Weighted clusters for the spin-1/2 Heisenberg model on a five-coordinated hexagonal net, J = (1, −0.5, 0.5)

Spins 1/2 sit on an infinite five-coordinated hexagonal net. Its 3D cell has six sites (A1 to A6), and A1(1,1,0) is A1 shifted by (1,1,0) cells. Each cell's 15 bonds form three symmetry classes:
class 1, J₁ = 1: A1–A1(1,1,0), A2–A2(1,1,0), A3–A3(0,1,0), A4–A4(0,1,0), A5–A5(1,0,0), A6–A6(1,0,0) (making chains)
class 2, J₂ = −0.5: A1–A2, A1–A2(−1,−1,0), A3–A4, A3–A4(0,1,0), A5–A6, A5–A6(1,0,0) (making chains)
class 3, J₃ = 0.5: A1–A6(0,0,1), A2–A3, A4–A5 (making dimers)
H = Σ J Sᵢ·Sⱼ counts each bond once, with ħ = 1. Bound the ground-state energy per site, e.

Bounds are rounded outwards (lower ones down, upper ones up), and a tiny safety margin can shift even round values. Unless stated otherwise, gaps and percentages come from the printed numbers.

Let c₁, c₂, c₃ be the means of ⟨S·S⟩ over each class. Then e = c₁ − 0.5 c₂ + 0.25 c₃. Adding angular momenta shows −c₂ ≥ −1/4 on a bond, 2c₁ ≥ −1 on a two-arm star (A1, A1(1,1,0), A1(−1,−1,0)) and 2c₁ + c₃ ≥ −5/4 on a three-arm star (A1, A6(0,0,1), A1(1,1,0), A1(−1,−1,0)). Multiplying by 0.5, 0.25 and 0.25 and summing gives e ≥ −0.6875.

Any state bounds e from above. These repeat a unit along the given cell vectors, perhaps with commuting or disjoint gates on top, so that interval arithmetic can evaluate them on the infinite lattice.
optimized unit | repeated by | e ≤
24 unentangled spins | (2,0,0) (0,2,0) (0,0,1) | −0.3125 + 10⁻⁶
24 spins with 60 commuting gates exp(−iθSᶻSᶻ), one a bond, in local axes | (2,0,0) (0,2,0) (0,0,1) | −0.4507
one 16-site and one 8-site cluster | (2,0,0) (0,2,0) (0,0,1) | −0.4096
one 16-site and one 8-site cluster joined by six 4-site gates | (2,0,0) (0,2,0) (0,0,1) | −0.4654

For Anderson's cluster bound, spread one cell's total couplings, 6 for c₁, −3 for c₂ and 1.5 for c₃, over the matching terms in a cluster, to make an operator W. Averaged over its symmetry copies, ⟨W⟩ = 6e in the ground state, so e ≥ λ/6 for its lowest eigenvalue λ. The weights can be tuned, and other terms added with weights that cancel over equivalent places, since neither changes that average. These are five of 46 clusters tried with tuned weights, each the best trade-off of bound and simplicity in its size range, except II, picked as a weaker contrast:
I, A1 with its five neighbours: A1, A6(0,0,1), A2, A2(−1,−1,0), A1(1,1,0), A1(−1,−1,0)
II, a class-3 bond with four of its eight neighbours: A1, A6(0,0,1), A2, A5(0,0,1), A2(−1,−1,0), A5(−1,0,1)
III, A1 with its five neighbours and two further sites: A1, A6(0,0,1), A2, A2(−1,−1,0), A1(1,1,0), A1(−1,−1,0), A1(2,2,0), A1(−2,−2,0)
IV, A1 with four of its five neighbours and six further sites: A1, A2, A2(−1,−1,0), A1(1,1,0), A1(−1,−1,0), A2(1,1,0), A2(−2,−2,0), A1(2,2,0), A1(−2,−2,0), A6(1,1,1), A6(−1,−1,1)
V, A1 with four of its five neighbours and eight further sites: A1, A2, A2(−1,−1,0), A1(1,1,0), A1(−1,−1,0), A2(1,1,0), A2(−2,−2,0), A1(2,2,0), A1(−2,−2,0), A6(1,1,1), A6(−1,−1,1), A6(0,1,1), A6(0,−1,1)

The table has certified lower bounds on e, with the number of free weights in brackets. The gap is from a row's best bound to the best trial state's energy, relative to that energy's magnitude, 0.4654.
cluster | sites | bonds by class | equal weights | tuned weights | added pair terms | added four-site terms | gap | seconds
I | 6 | 3+4+1 | −0.6408 | −0.5465 (2) | none free | none free | 17% | <0.1
II | 6 | 2+4+1 | −0.9376 | none free | none free | none free | 101% | <0.1
III | 8 | 5+4+1 | −0.6878 | −0.5415 (3) | −0.5413 (5) | −0.5402 (11) | 16% | 0.2
IV | 11 | 7+8+2 | −0.5723 | −0.5206 (6) | −0.5120 (14) | −0.5103 (124) | 9.6% | 13
V | 13 | 9+8+2 | −0.5977 | −0.5202 (7) | −0.5118 (16) | not run | 10% | 3
On IV, tuned weights close 48% of the gap from −0.5723, added pair terms 8.0% and added four-site terms 1.6%.

Number the sites of IV from 1 to 11. Each row's terms share its weight evenly.
for | terms | equal weight | mean in a ground state of that W | tuned weight
c₁ | 1–4, 1–5 | 12/7 | −0.353 | 3.72
c₁ | 2–3 | 6/7 | −0.249 | 0.01
c₁ | 2–6, 3–7 | 12/7 | −0.673 | 0.03
c₁ | 4–8, 5–9 | 12/7 | −0.456 | 2.24
c₂ | 1–2, 1–3 | −0.75 | 0.026 | −0.89
c₂ | 2–4, 3–5 | −0.75 | 0.015 | −0.94
c₂ | 4–6, 5–7 | −0.75 | −0.017 | −0.71
c₂ | 6–8, 7–9 | −0.75 | 0.063 | −0.46
c₃ | 4–10, 5–11 | 1.5 | −0.410 | 1.5
Equal weights let c₁ be −0.673 on 2–6 but −0.249 on the equivalent 2–3. Tuning gives these two terms the weights 0.015 and 0.010, and both means become −0.431 in a mixture of the tuned W's lowest states. For total Sᶻ = 1/2, 3/2, 5/2, 7/2, 9/2, W's lowest levels are −3.1246, −3.1246, −3.1216, −3.1125, −1.7267, and no other sector goes below the least of them. With these rounded weights, interval Cholesky factorization proves W ≥ −3.1246, so e ≥ −0.5208. The table's −0.5206 comes from a separate certificate, with the weights tuned to seven decimals.

That optimum still tells apart operators that the lattice makes equivalent. Added terms equalize the sets (a), (b) and (c) in turn, each the best of up to four tried, using four of the eight further free weights.
set | added terms | mean just before its turn | weight
(a) | S·S on 1–10, 1–11 | 0.189 | −0.823
(a) | S·S on 8–10, 9–11 | 0.238 | 0.823
(b) | S·S on 2–10, 3–11 | 0.041 | 0.114
(b) | S·S on 6–10, 7–11 | −0.181 | −0.114
(c) | S·S on 1–8, 1–9 | 0.198 | 0.782
(c) | S·S on 2–7, 3–6 | 0.202 | 0.015
(c) | S·S on 4–5 | 0.182 | −0.797
The nine earlier weights are now 3.472, 0.043, 0.031, 2.454, −1.221, −1.037, −0.527, −0.215, 1.5. With this rounding, W ≥ −3.0771, so e ≥ −0.5129, a gain of 0.0079. With unrounded weights, the three steps bring 50%, 36% and 14% of the gain. The table's −0.5120 comes from a separate certificate, with all 14 free weights tuned to seven decimals.

The best lower bound is the table's entry for IV with added four-site terms, whose certificate isn't printed. So −0.5103 ≤ e ≤ −0.4654, which is 0.1529 to 0.1978 below the unentangled state's −0.3125. Diagonalizing 18 sites with periods (1,2,0) (1,−1,0) (0,0,1) gives an uncertified −0.3849, which the upper bound rules out for the infinite lattice.
uncertified mean | optimum of cluster IV | best trial state | difference × coefficient in e
c₁ | −0.4278 | −0.4051 | 0.0227
c₂ | 0.0215 | 0.0132 | 0.0042
c₃ | −0.2868 | −0.2154 | 0.0179
The last column adds up to 0.0448, which differs from cluster IV's gap of 0.0449 owing to rounding.

Retuning cluster V, without added terms, at other values of J₂ gives these bounds, beside its uncertified means:
J₂ | e ≥ | c₁ | c₂ | c₃
−1.1 | −0.5406 | −0.40 | 0.04 | −0.35
−0.9 | −0.5324 | −0.42 | 0.04 | −0.33
−0.7 | −0.5256 | −0.43 | 0.03 | −0.32
−0.3 | −0.5164 | −0.44 | 0.01 | −0.30
−0.1 | −0.5144 | −0.44 | 0.01 | −0.30
0.3 | −0.5170 | −0.44 | −0.02 | −0.30
Used as a trial state at another J₂, the original ground state has energy e + (c₂)(J₂ + 0.5), which can't be below that row's bound. Since e ≤ −0.4654, J₂ = 0.3 gives c₂ ≥ (−0.5170 + 0.4654)/0.8 ≥ −0.065 and J₂ = −1.1 gives c₂ ≤ (−0.5406 + 0.4654)/(−0.6) ≤ 0.126.